Heat-bath dynamics of the 3-state Potts chain

Each site of an infinite chain has one of the colours a, b, c. A configuration's weight has a factor 6 for each pair of equal neighbours and 4 for each a. At rate 1 each site is redrawn given all the others. Bound the generator's gap Δ in equilibrium.

All bounds are rounded outwards (lower ones down, upper ones up). The percentage width comes from the printed bounds, as does the percentage after “at least”, which is rounded down.

Minus the generator is H = Σhᵢ, with projectors hᵢ = 1 − (conditional average over site i). In each context, with a dot for that site, the odds of a:b:c are
144:1:1 in a·a
24:6:1 in a·b b·a
24:1:6 in a·c c·a
4:36:1 in b·b
2:3:3 in b·c c·b
4:1:36 in c·c

Path coupling gives Δ ≥ κ if a one-site difference between two copies always heals faster, by κ, than it spreads. The difference heals at rate 1, and spreads at the total variation by which it shifts a neighbour's law. When the site beyond is a, b, c, that is:
difference | either side | worst total
a/b | 480/2263, 870/1271, 65/124 | 1740/1271
a/c | 480/2263, 65/124, 870/1271 | 1740/1271
b/c | 5/31, 165/328, 165/328 | 165/164
So κ = 1 − 1740/1271 = −469/1271, which fails.

H² is H plus anticommutators, and only nearby ones can be negative. They obey {hᵢ,hⱼ} ≥ −c(hᵢ + hⱼ), with c the largest canonical correlation below 1 between the two sites, given the rest. The leading cases, one for each nonzero value:
context | joint weights | c²
a··a | [[3456,24,24], [24,6,1], [24,1,6]] | 0.0450
a··b | [[576,144,24], [4,36,1], [4,6,6]] | 0.137
b··b | [[48,12,2], [12,108,3], [2,3,3]] | 0.463
b··c | [[96,4,24], [24,36,36], [4,1,36]] | 0.337
So c ≤ 0.681: H² ≥ (1 − 2c)H has coefficient −0.362 and fails.

The transfer matrix on a, b, c is [[24,1,1], [4,6,1], [4,1,6]]. From (x − 5)(x² − 31x + 160) = 0 its top eigenvalue is (31 + √321)/2, with left vector (1, 0.05728, 0.05728) and right (1, 0.2291, 0.2291). Unrounded, these give P(aa) = 0.956, P(ab) = 0.00913, P(ac) = 0.00913, P(ba) = 0.00913, P(bb) = 0.00314, P(bc) = 0.000523, P(ca) = 0.00913, P(cb) = 0.000523, P(cc) = 0.00314, which add up to 1 before rounding.

Upper bounds. A test function Σₓe^(ikx)uₓ gives Δ ≤ f/S, its Dirichlet form over its variance, per site. Below, [w] is 1 where the string w occurs and 0 elsewhere. For u = [a] at k = 0, f sums probability × rate × |change|² over one direction of each move that contributes: a(b→a)a 0.006516 × 72/73 × 1; a(b→a)b 0.002239 × 24/31 × 1; a(b→a)c 0.0003732 × 24/31 × 1; a(c→a)a 0.006516 × 72/73 × 1; a(c→a)b 0.0003732 × 24/31 × 1; a(c→a)c 0.002239 × 24/31 × 1; b(b→a)a 0.002239 × 24/31 × 1; b(b→a)b 0.0007696 × 4/41 × 1; b(b→a)c 0.0001283 × 1/4 × 1; b(c→a)a 0.0003732 × 24/31 × 1; b(c→a)b 0.00002138 × 4/41 × 1; b(c→a)c 0.0001283 × 1/4 × 1; c(b→a)a 0.0003732 × 24/31 × 1; c(b→a)b 0.0001283 × 1/4 × 1; c(b→a)c 0.00002138 × 4/41 × 1; c(c→a)a 0.002239 × 24/31 × 1; c(c→a)b 0.0001283 × 1/4 × 1; c(c→a)c 0.0007696 × 4/41 × 1. S is the Fourier sum of the covariances at all distances, and both come from unrounded values. The best few distinct bounds from each length of string, with k the best multiple of π/2 or π/3 for each u:
u | mean | covariance at distance 0, 1, … | k | S | f | Δ ≤
[a] | 0.974 | 0.0249, 0.00667, 0.00178 | 0 | 0.04312 | 0.02123 | 0.493
[b] | 0.0128 | 0.0126, 0.00297, 0.000713 | 0 | 0.0205 | 0.0111 | 0.542
[a] − [b] | 0.962 | 0.0625, 0.0163, 0.00428 | 0 | 0.1067 | 0.05353 | 0.502
[b] − [c] | 0 | 0.0256, 0.00523, 0.00107 | 0 | 0.0387 | 0.0231 | 0.597
[aa] | 0.956 | 0.0419, 0.0240, 0.00642 | 0 | 0.10743 | 0.059501 | 0.554
[bb] | 0.00314 | 0.00313, 0.000760, 0.000179 | 0 | 0.00512 | 0.00415 | 0.811
[aaa] | 0.938 | 0.0579, 0.0404, 0.0231 | 0 | 0.2017 | 0.1212 | 0.601
[aab] | 0.00896 | 0.00888, −0.0000802, −0.0000802 | 0 | 0.00850 | 0.00714 | 0.840
Optimizing u on 2, 3, 4, 5 sites (6, 18, 54, 162 parameters, 0.1 s) gives Δ ≤ 0.487, 0.473, 0.468, 0.466 at k = 0.

Lower bounds. Let εₘ be the least nonzero level of m consecutive terms with the worst fixed boundary. Terms more than 1 apart commute, so their products are ≥ 0, and ‖h‖ ≤ 1. Squaring the block and adding its translates, as Knabe did, then gives Δ ≥ (mεₘ − 1)/(m − 1). Gosset and Mozgunov's weights j(m + 1 − j) on the terms give (35/32)(ε₅ − 1/7) at m = 5. A semidefinite program also finds a γ for which H² − γH splits into positive m-term pieces and positive distant products, so Δ ≥ γ.
m | largest matrix | εₘ ≥ | that boundary | Knabe | Gosset–Mozgunov | unknowns in the program | γ | seconds
2 | 9 | 0.3197 | b…b | none | none | 27 | fails (≈ −0.021) | 0.01
3 | 27 | 0.2114 | b…b | none | none | 324 | 0.187 | 0.09
4 | 81 | 0.2066 | b…b | none | 0.00785 | 3159 | 0.321 | 6
5 | 243 | 0.2309 | b…b | 0.0386 | 0.0962 | – | not run | 0.2

So 0.321 ≤ Δ ≤ 0.466, a width of 31% of the upper bound. The level ε₅ ≤ 0.2310, with 9, 25, 32, 25, 9% of its energy on successive terms (averaged over its degenerate states), lies at least 28% below Δ: the ends put it inside the bulk gap.